Onsager's bound for Th

In atomic units and in the continuum, 90 electrons around a fixed charge 90 have H = Σ (pᵢ²/2 − 90/rᵢ) + Σ 1/rᵢⱼ, with 4005 pairs. Bound the lowest energy E.

Final and intermediate bounds are rounded outwards (lower ones down, upper ones up), with their coefficients rounded in the safe direction. Gaps and percentages come from the printed numbers.

1. Bare shells. The repulsion is positive and can be dropped. The levels −4050/n², with 2n² places each, fill as 2, 8, 18, 32, 30, so E ≥ −4050·(2 + 8/4 + 18/9 + 32/16 + 30/25) = −37260.

2. Screened shells. Let v = δ/(e^(δr) − 1). Lowering the centrifugal 1/r² to v² + δv makes −90v solvable (Eckart), with levels −(90/n − nδ/2)²/2 for all ℓ < n. Once n²δ ≥ 180 a level counts as 0, which is higher. Their filled sum is at least
S = −(90 − δ/2)² − 4(45 − δ)² − 9(30 − 3δ/2)² − 16(45/2 − 2δ)² = −32400 + 2700δ − 177δ²/2, if δ ≥ 7.2, which unbinds n = 5 and leaves 30 of the 90 at zero energy.
A cloud with potential Q(1/r − v) turns p²/2 − 90/r into Q/90 of the screened operator plus 1 − Q/90 of the bare one, and each is filled separately.

3. One kernel for everything. The kernel w = 1/r − v has a positive Fourier transform (Mathieu's inequality), and w(0) = δ/2. So the w-energy of 90 unit charges and a central −Q, self-energies included, isn't negative: Σ 1/rᵢⱼ ≥ QΣ w(rᵢ) − (90 + Q²)δ/4. Here and below, the rows show the best Q from a scan of integers, and a few others.
Q = 45: E ≥ (1/2)S − (1/2)·37260 − (90/4 + 2025/4)δ ≥ −34830 + 821.2δ − 44.25δ², at least −31030 for δ = 9.3.
Q = 60: E ≥ (2/3)S − (1/3)·37260 − (90/4 + 3600/4)δ ≥ −34020 + 877.5δ − 59δ², at least −30760 for δ = 7.4.
Q = 90: E ≥ S − (90/4 + 8100/4)δ ≥ −32400 + 652.5δ − 88.5δ², at least −32290 for δ = 7.2.

4. Onsager's inequality. The kernel (1 − e^(−μr))/r < 1/r is positive definite, and completing its square about a potential u(r)/r with u(0) = 0 gives Σ 1/rᵢⱼ ≥ Σ u(rᵢ)/rᵢ − ½∫(u′² + u″²/μ²)dr − 45μ. For u = Q(1 − rv) the integral term is Q²(δ + δ³/(5μ²))(15 − π²)/36, and (15 − π²)/36 < 1/7. The best μ/δ is near (2Q²/1575)^(1/3).
Q = 45, μ = 1.4δ: E ≥ (1/2)S − (1/2)·37260 − (2025/7 + 2025/(35·1.4²) + 90·1.4/2)δ ≥ −34830 + 968.1δ − 44.25δ², at least −29540 for δ = 11.
Q = 67, μ = 1.8δ: E ≥ (67/90)S − (23/90)·37260 − (4489/7 + 4489/(35·1.8²) + 90·1.8/2)δ ≥ −33650 + 1248δ − 65.89δ², at least −27750 for δ = 9.5.
Q = 90, μ = 2.2δ: E ≥ S − (8100/7 + 8100/(35·2.2²) + 90·2.2/2)δ ≥ −32400 + 1396δ − 88.5δ², at least −26900 for δ = 7.9.

5. A trial state. For this bound, take the filling 1s² 2p⁶ 2s² 3d¹⁰ 3s² 3p⁶ 4f¹⁴ 4s² 4p⁶ 4d¹⁰ 5g¹⁸ 5s² 5p⁶ 5d⁴, which needn't be the atom's own. Average over determinants and drop exchange. By Newton's theorem each pair repels by at most ⟨1/r⟩ of its later member, so each subshell sees a point charge Z* and can be hydrogenic. Within a nodeless one there is a further factor 1 − C(4n, 2n)/16ⁿ, at most 5/8 for 1s, 0.73 for 2p, 0.78 for 3d, 0.81 for 4f and 0.83 for 5g. Some combination of hydrogenic 3d, 4d and 5d is orthogonal to the 3d and 4d already chosen, and serves as 5d with energy at most −Z*²/50; likewise for 2s, 3s, 3p, 4s, 4p, 4d, 5s and 5p.
1s²: Z* = 90 − 5/16 = 89.6875, energy −2·89.6875²/2 ≤ −8043
2p⁶: Z* = 90 − 2 − 2.5·0.73 = 86.175, energy −6·86.175²/8 ≤ −5569
2s²: Z* = 90 − 8 − 0.5 = 81.5, energy −2·81.5²/8 ≤ −1660
3d¹⁰: Z* = 90 − 10 − 4.5·0.78 = 76.49, energy −10·76.49²/18 ≤ −3250
3s²: Z* = 90 − 20 − 0.5 = 69.5, energy −2·69.5²/18 ≤ −536
3p⁶: Z* = 90 − 22 − 2.5 = 65.5, energy −6·65.5²/18 ≤ −1430
4f¹⁴: Z* = 90 − 28 − 6.5·0.81 = 56.735, energy −14·56.735²/32 ≤ −1408
4s²: Z* = 90 − 42 − 0.5 = 47.5, energy −2·47.5²/32 ≤ −141
4p⁶: Z* = 90 − 44 − 2.5 = 43.5, energy −6·43.5²/32 ≤ −354
4d¹⁰: Z* = 90 − 50 − 4.5 = 35.5, energy −10·35.5²/32 ≤ −393
5g¹⁸: Z* = 90 − 60 − 8.5·0.83 = 22.945, energy −18·22.945²/50 ≤ −189
5s²: Z* = 90 − 78 − 0.5 = 11.5, energy −2·11.5²/50 ≤ −5.2
5p⁶: Z* = 90 − 80 − 2.5 = 7.5, energy −6·7.5²/50 ≤ −6.7
5d⁴: Z* = 90 − 86 − 1.5 = 2.5, energy −4·2.5²/50 = −0.5
The sum is −22985.4, and rounding up, E ≤ −22980.

Result: −26900 ≤ E ≤ −22980. Relative to the trial state's total binding, 22980, the gaps are 62.1% (no repulsion), 33.9% (Onsager, one kernel) and 17.1% (Onsager). Screening with Q = 90 closes 72.5% of the first gap.

Uncertified slack: at Q = 90 and δ = 7.9 the true one-particle levels are 1s² −3702, 2s² −688, 2p⁶ −683, 3s² −165, 3p⁶ −160, 3d¹⁰ −150, 4s² −22, 4p⁶ −19, 4d¹⁰ −11, with 44 left near zero. They sum to about −15936, against S ≈ −16593, so step 2 loses 657. A numerical mean field with exchange gives −24360, which is 1380 below the trial bound. That leaves 1883 of the gap 3920 to Onsager's step and that estimate's own error.